Ising chain of five spins with a uniform cavity mode

With Pauli matrices X, Y, Z, and no cut-off on the quanta, whose energy is the unit,
H = h + a†a + gV(a + a†), g = 0.5,
h = 0.5(X₁ + X₂ + X₃ + X₄ + X₅) + 0.25(Z₁Z₂ + Z₂Z₃ + Z₃Z₄ + Z₄Z₅),
V = Z₁ + Z₂ + Z₃ + Z₄ + Z₅.
Enclose the lowest energy E.

Bounds are rounded outwards (lower ones down, upper ones up). Gaps come from the printed numbers.

h has the lowest level −2.626. With |A|² = A†A, dropping |a + gV|² leaves h − 0.25V² ≥ −5.661, where
V² = 5 + 2(Z₁Z₂ + Z₁Z₃ + Z₁Z₄ + Z₁Z₅ + Z₂Z₃ + Z₂Z₄ + Z₂Z₅ + Z₃Z₄ + Z₃Z₅ + Z₄Z₅).
The bound ignores the commutators
C = [h, V] = −i(Y₁ + Y₂ + Y₃ + Y₄ + Y₅),
D = [V, C] = −2(X₁ + X₂ + X₃ + X₄ + X₅),
C†C = 5 + 2(Y₁Y₂ + Y₁Y₃ + Y₁Y₄ + Y₁Y₅ + Y₂Y₃ + Y₂Y₄ + Y₂Y₅ + Y₃Y₄ + Y₃Y₅ + Y₄Y₅).

Eigenstates have ⟨[H, Va]⟩ = ⟨(C − V)a − gV²⟩ = 0. Adding cg times this and its adjoint turns the square into |a + g(1 − c)V − gcC|², and leaves h − g²[(1 + c²)V² − c(1 − c)D + c²C†C]. Its lowest level, a lower bound on E for any c, is at least −5.647 at c = 0.02, −5.642 at 0.03, −5.638 at 0.05, −5.655 at 0.1 and −5.714 at 0.15 (near the best of eleven values tried, 9 ms in all). For c = 0.05 the operator is
h − 0.250625V² + 0.011875D − 0.000625C†C = −1.25625 + 0.47625(X₁ + X₂ + X₃ + X₄ + X₅) − 0.00125(Y₁Y₂ + Y₁Y₃ + Y₁Y₄ + Y₁Y₅ + Y₂Y₃ + Y₂Y₄ + Y₂Y₅ + Y₃Y₄ + Y₃Y₅ + Y₄Y₅) − 0.25125(Z₁Z₂ + Z₂Z₃ + Z₃Z₄ + Z₄Z₅) − 0.50125(Z₁Z₃ + Z₁Z₄ + Z₁Z₅ + Z₂Z₄ + Z₂Z₅ + Z₃Z₅).

The adiabatic bound works with the coordinate q = (a + a†)/2 instead. The zero-point energy of an oscillator of frequency κ gives a†a ≥ (1 − κ²)q² − (1 − κ)/2, and what is left can be minimized at each q. The lowest level of h + qV is concave in q, so it lies above its chords, and its slope is at most 5 in size. At q = 0, ±0.4, …, ±3.2 it is at least −2.626, −3.022, −4.131, −5.708, −7.499, −9.382, −11.308, −13.258, −15.222. With κ = 0.05 the worst piece is 0.392 − 4.875q + 0.9975q² − 0.475, at q ≈ 2.444, so E ≥ −6.040. A finer and wider grid gives −6.039 at κ = 0.05, and a coherent state at q = 2.4 gives E ≤ −5.547.

Ritz gives −3.023 with 1 quantum, −3.437 with 2, −4.345 with 4, −5.292 with 8 and −5.5633 with 16. From below, E ≥ x if every 32×32 pivot Fₙ = h + n − x − (n + 1)g²VFₙ₊₁⁻¹V is positive, where a completed square shows Fₙ ≥ n/2 for large n. With that and Ritz at 40 quanta, E is in [−5.5645524, −5.5645523] (60 ms). Relative to the shift from h's level (≈ 2.94) the gaps are 3.3% (square), 2.5% (commutator) and 16% (adiabatic).

uncertified means | h | V² | D | C†C
lowest level at c = 0 | 0.02 | 22.71 | 3.45 | 3.83
at c = 0.05 | 0.08 | 22.97 | 3.24 | 3.98
Ritz state, with ⟨a†a⟩ ≈ 5.8 | 0.30 | 23.67 | 2.52 | 5.03

As g varies, with the lower bounds on the left:
g | square | commutator (c) | adiabatic (κ) | E | coherent state
0.125 | −2.682 | −2.664 (0.25) | −2.671 (0.92) | [−2.650, −2.649] | −2.625
0.25 | −2.886 | −2.811 (0.25) | −2.827 (0.6) | [−2.742, −2.741] | −2.625
0.375 | −3.543 | −3.452 (0.15) | −3.625 (0.1) | [−3.251, −3.250] | −3.147
0.5 | −5.661 | −5.638 (0.05) | −6.039 (0.05) | [−5.565, −5.564] | −5.547
0.75 | −13.216 | −13.210 (0.02) | −13.683 (0) | [−13.185, −13.184] | −13.181
1 | −24.083 | −24.079 (0.01) | −24.566 (0) | [−24.066, −24.065] | −24.065